14 strictly correlated electrons in an exponential cloud

In continuous three-dimensional space, 14 electrons have a density ρ ∝ exp(−2r). Pairs at distance d repel with w = exp(−d/2)/d. V is the least mean repulsion of any plan, a joint distribution of the 14 positions with density ρ.

Bounds on V are rounded outwards (lower ones down, upper ones up), and percentages come from the printed numbers unless stated otherwise.

A first bound uses only ∫r²ρ = 14·3 = 42. As Σ_{i<j} d² = 14Σ|r_i|² − |Σr_i|², the mean d² of the 91 pairs is at most (2/13)·42 ≈ 6.46, and since w is falling and convex in d², V is at least 91 times w at that d²: V ≥ 10.0.

Upper bounds. The mean number N(r) within r is 1, 2, … at r = 0.475, 0.650, 0.795, 0.930, 1.06, 1.20, 1.34, 1.49, 1.66, 1.85, 2.08, 2.40, 2.90. Cut ρ into 2800 thin shells of equal weight, deal them into 200 equally likely configurations, optimize each one's angles and rotate it at random. Placing electrons at N(r) = t, 1 + t, 2 + t, … for 0 < t < 1 gives V ≤ 20.050, the zigzag t, 2 − t, 2 + t, 4 − t, 4 + t, … gives 19.964, and annealing the deal gives 19.946 (35 s).

Lower bounds. Suppose w ≥ g = u(r) + u(r′) + Σ_{l≤L} K_l(r, r′) P_l(cos θ) at all radii and mutual angles θ, where each kernel K_l is positive semidefinite. Summed over all pairs and self-pairs, its term is a sum of squared multipole moments, which average at least those of ρ (zero for l > 0). So V ≥ 13∫ρu + ½∬ρρK₀ − ½Σ∫ρK_l(r, r). A semidefinite program finds g in 20 radial splines, and interval arithmetic checks it everywhere, lowering it slightly where needed. Gaps to the best plan are relative to its repulsion:
L | unknowns | V ≥ | gap | time | g at r = r′ = 1.3
0 | 210 | 11.335 | 43% | 5 s | 0.105
1 | 420 | 18.091 | 9.3% | 9 s | 0.214 + 0.167 cos θ
2 | 630 | 19.454 | 2.5% | 9 s | 0.256 + 0.235 cos θ + 0.083 P₂
3 | 840 | 19.888 | 0.29% | 18 s | 0.285 + 0.288 cos θ + 0.142 P₂ + 0.047 P₃
4 | 1050 | 19.895 | 0.26% | 15 s | 0.290 + 0.297 cos θ + 0.155 P₂ + 0.057 P₃ + 0.009 P₄
6 | 1470 | 19.898 | 0.24% | 21 s | 0.288 + 0.296 cos θ + 0.152 P₂ + 0.054 P₃ + 0.006 P₄ + 0.001 P₅
8 | 1890 | 19.906 | 0.20% | 32 s | 0.287 + 0.291 cos θ + 0.145 P₂ + 0.052 P₃ + 0.003 P₄ + 0.001 P₅ + 0.004 P₇
Terms of g under 0.0005 in size are left out.

So 19.906 ≤ V ≤ 19.946. What follows is uncertified. In the best plan, multipole fluctuations account for 4% of the unrounded gap (l = 1), 9% (l = 2), 10% (l = 3), 5% (l = 4), 3% (l = 5), 3% (l = 6) and 4% (l = 7). The rest is any other l, w − g on the plan's pairs, and discretization.

The bound's derivative approximates the Kantorovich potential v = δV/δρ; a trap −v would balance the repulsion. The last three columns are averages over the best plan, for an electron at r and for the count within r:
r | N(r) | ρ | v − v(4) | outward force | distance to nearest neighbour | count's variance
0.25 | 0.20 | 2.7 | 5.75 | 1.7 | 0.87 | 0.2
0.38 | 0.59 | 2.1 | 5.49 | 2.3 | 0.84 | 0.2
0.65 | 2.00 | 1.2 | 4.74 | 3.0 | 0.88 | 0.5
0.86 | 3.47 | 0.80 | 4.10 | 3.1 | 0.97 | 0.4
1 | 4.53 | 0.60 | 3.68 | 2.9 | 0.99 | 0.4
1.2 | 6.02 | 0.40 | 3.12 | 2.7 | 1.1 | 1.3
1.4 | 7.43 | 0.27 | 2.62 | 2.4 | 1.2 | 0.4
1.7 | 9.24 | 0.15 | 1.98 | 1.9 | 1.4 | 0.7
2 | 10.67 | 0.082 | 1.47 | 1.5 | 1.6 | 0.6
2.4 | 12.00 | 0.037 | 0.964 | 1.1 | 1.9 | 0.5
3.3 | 13.44 | 0.0061 | 0.280 | 0.52 | 2.6 | 0.2
4 | 13.81 | 0.0015 | 0 | 0.30 | 3.2 | 0.2

How closely the rounded series for g follow w at r = r′ = 1.3 (rounded and not yet lowered, they can slightly exceed it):
θ | w | L = 1 | L = 2 | L = 4 | L = 8
15° | 2.487 | 0.375 | 0.558 | 0.768 | 0.744
30° | 1.061 | 0.359 | 0.511 | 0.663 | 0.645
45° | 0.611 | 0.332 | 0.443 | 0.525 | 0.519
60° | 0.402 | 0.298 | 0.363 | 0.392 | 0.392
75° | 0.286 | 0.257 | 0.284 | 0.287 | 0.286
90° | 0.217 | 0.214 | 0.215 | 0.216 | 0.216
105° | 0.173 | 0.171 | 0.162 | 0.172 | 0.173
120° | 0.144 | 0.131 | 0.128 | 0.144 | 0.144
150° | 0.113 | 0.069 | 0.104 | 0.111 | 0.111
180° | 0.105 | 0.047 | 0.104 | 0.100 | 0.087

Each program's dual is a relaxed pair distribution. In any plan 14 + 2⟨Σ_{i<j} P_l(cos θ)⟩ is a mean square, but these distributions need to keep it nonnegative only for l ≤ L:
l | L = 1 | L = 2 | L = 4 | L = 8 | plan
1 | 0.2 | 0.1 | 0.3 | 0.5 | 0.4
2 | −71 | 1.5 | 0.4 | 0.3 | 0.5
3 | 30 | −62 | 4 | 4 | 5
4 | 74 | 78 | 5 | 4 | 2.9
5 | −8 | 0.5 | 29 | 30 | 30
6 | −26 | 51 | 20 | 19 | 20